Counting the levels of a power plus a logarithm

In the continuum in three dimensions, H = −∇² + V(r) (ħ = 1, mass ½), with V(r) = r² + 15 ln r. For E = 36, 30 and 20, limit the number N(ℓ) of levels below E with angular momentum ℓ, and the total Σ(2ℓ + 1)N(ℓ).

Limits and their constants are rounded outwards to the digits shown (lower ones down, upper ones up), before being turned into whole counts. The tables' limits and the percentages come from the printed numbers.

In t = ln r, N(ℓ) counts the levels of −d²/dt² − q below −λ², where λ = ℓ + ½ and q = r²(E − V). At E = 36, q = 36r² − r⁴ − 15r² ln r, which peaks at r ≈ 2.6 and vanishes at 3.93. As q ≤ 100.85 ≤ 10.5², only ℓ ≤ 9 can count (Hardy). Each nodal interval needs its own share of ∫q₊^p dt, where q₊ = max(q, 0) (Bargmann for p = 1, otherwise Glaser–Martin–Grosse–Thirring):
∫q₊ dt ≈ 117.75, times 1/2, gives N ≤ 58.88/λ
∫q₊² dt ≈ 7913.2, times 3/16, gives N ≤ 1484/λ³
∫q₊⁴ dt ≈ 5.5088×10⁷, times 945/8192, gives N ≤ 6355000/λ⁷
∫√q₊ dt ≈ 18.328, times 2/π, gives N ≤ 11.67, as V is monotonic (Calogero–Cohn)
Solvable wells in t, with y ∝ r^b, give both limits. Morse's c + A(2y − y²) has ⌈(√A − √(λ² − c))/|b| − ½⌉ levels. A negative count means none. Interval arithmetic proves:
(a) Aimed at ℓ = 0, y = (r/2.7)² allows q ≥ 100(2y − y²), so N ≥ ⌈4.500 − λ/2⌉.
(b) Aimed at ℓ = 6, y = (r/2.6)^(3/2) allows q ≤ 1.09 + 100(2y − y²), so N ≤ ⌈37/6 − 2√(λ² − 1.09)/3⌉ for λ² > 1.09.
(c) Aimed at ℓ = 0, y = (r/2.5)^(3/2) allows q ≤ 110(2y − y²), so N ≤ ⌈6.493 − 2λ/3⌉.
The table has the three integral limits that depend on λ, which are to be rounded down, and the lettered ones, which are to be rounded up. Then come the range that all the limits prove, Calogero and Cohn's included, and the true N from a validated node count.
ℓ | p=1 | p=2 | p=4 | (a) | (b) | (c) | proved | N
0 | 117.8 | 11900 | 814000000 | 4.25 | none | 6.16 | 5–7 | 6
1 | 39.3 | 440 | 372000 | 3.75 | 5.45 | 5.50 | 4–6 | 5
2 | 23.6 | 94.98 | 10500 | 3.25 | 4.66 | 4.83 | 4–5 | 4
3 | 16.9 | 34.7 | 988 | 2.75 | 3.94 | 4.16 | 3–4 | 4
4 | 13.1 | 16.3 | 171 | 2.25 | 3.25 | 3.50 | 3–4 | 3
5 | 10.8 | 8.92 | 41.8 | 1.75 | 2.57 | 2.83 | 2–3 | 3
6 | 9.06 | 5.41 | 12.97 | 1.25 | 1.89 | 2.16 | 2 | 2
7 | 7.86 | 3.52 | 4.77 | 0.75 | 1.22 | 1.50 | 1–2 | 1
8 | 6.93 | 2.42 | 1.99 | 0.25 | 0.55 | 0.83 | 1 | 1
9 | 6.20 | 1.74 | 0.92 | −0.25 | −0.12 | 0.16 | 0 | 0
The total, 187, is bracketed by 5 + 12 + 20 + 21 + 27 + 22 + 26 + 15 + 17 = 165 and 7 + 18 + 25 + 28 + 36 + 33 + 26 + 30 + 17 = 220. For ℓ ≤ 9, Bargmann alone allows 1126, and all the integrals 490. Numerically, as λ rises from ½, N drops at λ ≈ 0.606, 2.345, 4.056, 5.761, 7.468 and 9.181. These have Σλ ≈ 29.417 and Σλ³ ≈ 1461.4, which are 50% and 98% of their Lieb–Thirring limits, 58.88 and 1484.

At E = 30, q = 30r² − r⁴ − 15r² ln r, which peaks at r ≈ 2.3 and vanishes at 3.41. As q ≤ 64.68 ≤ 8.5², only ℓ ≤ 7 can count. The integrals are about 77.241, 3335.45, 9559400 and 14.964, so N ≤ 38.63/λ, 625.4/λ³, 1103000/λ⁷ and 9.53.
(a) Aimed at ℓ = 0, y = (r/2.3)² allows q ≥ 64(2y − y²), so N ≥ ⌈3.500 − λ/2⌉.
(b) Aimed at ℓ = 0, y = (r/2.3)^(3/2) allows q ≤ 66(2y − y²), so N ≤ ⌈4.917 − 2λ/3⌉.
ℓ | p=1 | p=2 | p=4 | (a) | (b) | proved | N
0 | 77.3 | 5010 | 142000000 | 3.25 | 4.59 | 4–5 | 4
1 | 25.8 | 186 | 64600 | 2.75 | 3.92 | 3–4 | 4
2 | 15.5 | 40.1 | 1810 | 2.25 | 3.26 | 3–4 | 3
3 | 11.1 | 14.6 | 172 | 1.75 | 2.59 | 2–3 | 3
4 | 8.59 | 6.87 | 29.6 | 1.25 | 1.92 | 2 | 2
5 | 7.03 | 3.76 | 7.25 | 0.75 | 1.26 | 1–2 | 2
6 | 5.95 | 2.28 | 2.25 | 0.25 | 0.59 | 1 | 1
7 | 5.16 | 1.49 | 0.83 | −0.25 | −0.08 | 0 | 0
The total, 105, is bracketed by 4 + 9 + 15 + 14 + 18 + 11 + 13 = 84 and 5 + 12 + 20 + 21 + 18 + 22 + 13 = 111.

At E = 20, q = 20r² − r⁴ − 15r² ln r, which peaks at r ≈ 1.6 and vanishes at 2.50. As q ≤ 26.61 ≤ 5.5², only ℓ ≤ 4 can count. The integrals are about 33.221, 593.19, 288620 and 9.9579, so N ≤ 16.62/λ, 111.3/λ³, 33300/λ⁷ and 6.34.
(a) Aimed at ℓ = 3, y = (r/1.6)² allows q ≥ −0.42 + 27(2y − y²), so N ≥ ⌈2.098 − √(λ² + 0.42)/2⌉.
(b) Aimed at ℓ = 0, y = (r/1.7)² allows q ≥ 26(2y − y²), so N ≥ ⌈2.049 − λ/2⌉.
(c) Aimed at ℓ = 0, y = (r/1.6)^(3/2) allows q ≤ 27(2y − y²), so N ≤ ⌈2.965 − 2λ/3⌉.
ℓ | p=1 | p=2 | p=4 | (a) | (b) | (c) | proved | N
0 | 33.3 | 891 | 4270000 | 1.68 | 1.79 | 2.64 | 2–3 | 3
1 | 11.1 | 32.98 | 1950 | 1.28 | 1.29 | 1.97 | 2 | 2
2 | 6.65 | 7.13 | 54.6 | 0.80 | 0.79 | 1.30 | 1–2 | 2
3 | 4.75 | 2.60 | 5.18 | 0.31 | 0.29 | 0.64 | 1 | 1
4 | 3.70 | 1.23 | 0.90 | −0.18 | −0.21 | −0.03 | 0 | 0
The total, 26, is bracketed by 2 + 6 + 5 + 7 = 20 and 3 + 6 + 10 + 7 = 26.